Charge transfer with three strictly correlated electrons on 8 sites of a triangular lattice

A finite lattice model has three electrons, at most one per site. Along two unit vectors at 60°, the sites are A (1,0), B (0,1), C (4,0), D (5,0), E (3,1), F (4,1), G (3,2), H (4,2):

   A     C D
  B     E F
         G H

The Coulomb pair energy 60/r is rounded to w = 60, 35, 30, 23, 20, 17, 17, 15, 14, 13 at squared distances r² = 1, 3, 4, 7, 9, 12, 13, 16, 19, 21. For 0 ≤ x ≤ 0.6 the mean occupations are ρ = A 0.1 + x, B x, C 0.6 − x, D 1 − x, E 0.3, F 0.6 − x, G 0.2, H 0.2 + x. A plan is a mixture of configurations (lists of occupied sites) with these means, and V(x) is the least mean repulsion of any plan.

The pair energies are
   B  C  D  E  F  G  H
A 60 20 15 23 17 17 14
B    17 13 20 15 17 13
C       60 60 60 35 30
D          35 60 30 35
E             60 60 35
F                60 60
G                   60

Lower bounds. For a potential u on the sites, let c be the least of repulsion minus summed u over the 56 configurations. Averaging over a plan gives V(x) ≥ c + Σ u_i ρ_i(x), a line of slope u_A + u_B + u_H − u_C − u_D − u_F. Each u below is optimal at the stated x, and a configuration that attains c is in brackets.
1. At x = 0, u = (4, 0, 92, 88, 67, 113, 58, 58) has c = 92 − 205 = −113 (ADF) and Σuρ = 254.7 − 231x, so V ≥ 141.7 − 231x.
2. At x = 0.6, u = (27, 24, 0, 1, 8, 8, 1, 3) has c = 92 − 59 = 33 (ABF) and Σuρ = 11.7 + 45x, so V ≥ 44.7 + 45x.
3. Lines 1 and 2 cross at x ≈ 0.35, where u = (4, 0, 38, 38, 45, 65, 35, 37) has c = 64 − 79 = −15 (ACH) and Σuρ = 128.1 − 100x, so V ≥ 113.1 − 100x.
4. Lines 1 and 3 cross at x ≈ 0.22, where u = (4, 0, 67, 63, 49, 90, 60, 58) has c = 64 − 129 = −65 (ACH) and Σuρ = 195.9 − 158x, so V ≥ 130.9 − 158x.
5. Lines 2 and 3 cross at x ≈ 0.47, where u = (6, 3, 1, 2, 9, 29, 0, 2) has c = 92 − 38 = 54 (ABF) and Σuρ = 23.7 − 21x, so V ≥ 77.7 − 21x.
6. Lines 1 and 4 cross at x ≈ 0.15, where u = (4, 0, 87, 83, 67, 108, 58, 58) has c = 92 − 195 = −103 (ADF) and Σuρ = 243.7 − 216x, so V ≥ 140.7 − 216x.
7. Lines 3 and 4 cross at x ≈ 0.31, where u = (4, 0, 46, 42, 49, 73, 43, 41) has c = 64 − 91 = −27 (ACH) and Σuρ = 145.3 − 116x, so V ≥ 118.3 − 116x.
8. Lines 3 and 5 cross at x ≈ 0.45, where u = (3, 0, 36, 37, 44, 64, 35, 37) has c = 62 − 75 = −13 (ADG) and Σuρ = 124.9 − 97x, so V ≥ 111.9 − 97x.
9. Lines 4 and 6 cross at x ≈ 0.17, where u = (4, 0, 69, 65, 49, 90, 58, 58) has c = 64 − 131 = −67 (ACH) and Σuρ = 198.7 − 162x, so V ≥ 131.7 − 162x.

Upper bounds. At both ends, and wherever the highest line changes, a plan attains it:
x = 0: 0.3 DEF + 0.2 CDF + 0.2 CDG + 0.2 CDH + 0.1 ADF costs 0.3·155 + 0.2·180 + 0.2·125 + 0.2·125 + 0.1·92 = 141.7.
Lines 1 and 6, x = 1/15: 0.3 DEF + 4/15 CDH + 0.2 CDG + 1/6 ADF + 1/15 BCF costs 0.3·155 + (4/15)·125 + 0.2·125 + (1/6)·92 + (1/15)·92 = 126.3.
Lines 6 and 9, x = 9/54 = 1/6: 0.3 DEH + 4/15 ADF + 0.2 CDG + 1/6 BCF + 1/15 CDH costs 0.3·105 + (4/15)·92 + 0.2·125 + (1/6)·92 + (1/15)·125 = 104.7.
Lines 9 and 4, x = 0.8/4 = 0.2: 0.3 DEH + 0.2 ADF + 0.2 CDG + 0.1 ACH + 0.1 BCF + 0.1 BDF costs 0.3·105 + 0.2·92 + 0.2·125 + 0.1·64 + 0.1·92 + 0.1·88 = 99.3.
Lines 4 and 7, x = 12.6/42 = 0.3: 0.3 DEH + 0.2 ACH + 0.2 ADG + 0.2 BDF + 0.1 BCF costs 0.3·105 + 0.2·64 + 0.2·62 + 0.2·88 + 0.1·92 = 83.5.
Lines 7 and 3, x = 5.2/16 = 0.325: 0.25 DEH + 0.225 ACH + 0.225 BDF + 0.2 ADG + 0.05 BCH + 0.05 BEF costs 0.25·105 + 0.225·64 + 0.225·88 + 0.2·62 + 0.05·60 + 0.05·95 = 80.6.
Lines 3 and 8, x = 1.2/3 = 0.4: 0.3 ADH + 0.2 ADG + 0.2 BCH + 0.2 BEF + 0.1 DEH costs 0.3·64 + 0.2·62 + 0.2·60 + 0.2·95 + 0.1·105 = 73.1.
Lines 8 and 5, x = 34.2/76 = 0.45: 0.35 ADH + 0.2 ADG + 0.15 BCH + 0.15 BEF + 0.15 BEH costs 0.35·64 + 0.2·62 + 0.15·60 + 0.15·95 + 0.15·68 = 68.25.
Lines 5 and 2, x = 33/66 = 0.5: 0.3 ADH + 0.3 BEH + 0.2 ADG + 0.1 ABF + 0.1 BCH costs 0.3·64 + 0.3·68 + 0.2·62 + 0.1·92 + 0.1·60 = 67.2.
x = 0.6: 0.3 ABH + 0.3 BEH + 0.2 ADG + 0.2 ADH costs 0.3·87 + 0.3·68 + 0.2·62 + 0.2·64 = 71.7.
Mixing neighbouring plans attains it in between, so V is exact throughout. Its greatest sag below its end-to-end chord is 23.2, and relative to that the largest gap was 75% with 2 lines, 22% with 3, 8.0% with 4, 5.3% with 5, 1.2% with 6, 0.62% with 7 and 0.54% with 8.

At a kink two potentials are optimal, so their difference stops a combination of counts n from fluctuating:
x | slope | in every optimal plan
1/15 | −231 → −216 | n(CDF) = 2
1/6 | −216 → −162 | n(ABGH) = 1
0.2 | −162 → −158 | n(G) − n(CD) = −1
0.3 | −158 → −116 | 17n(ABE) − 4n(CD) = 13
0.325 | −116 → −100 | 2n(AB) + n(DEH) = 3
0.4 | −100 → −97 | n(BGH) − n(C) = 1
0.45 | −97 → −21 | n(AB) = 1
0.5 | −21 → 45 | 11n(AB) + n(GH) − 10n(F) = 12, and also n(ABGH) = 2
For any bias b between −97 and −21, V(x) − bx is least at x = 0.45.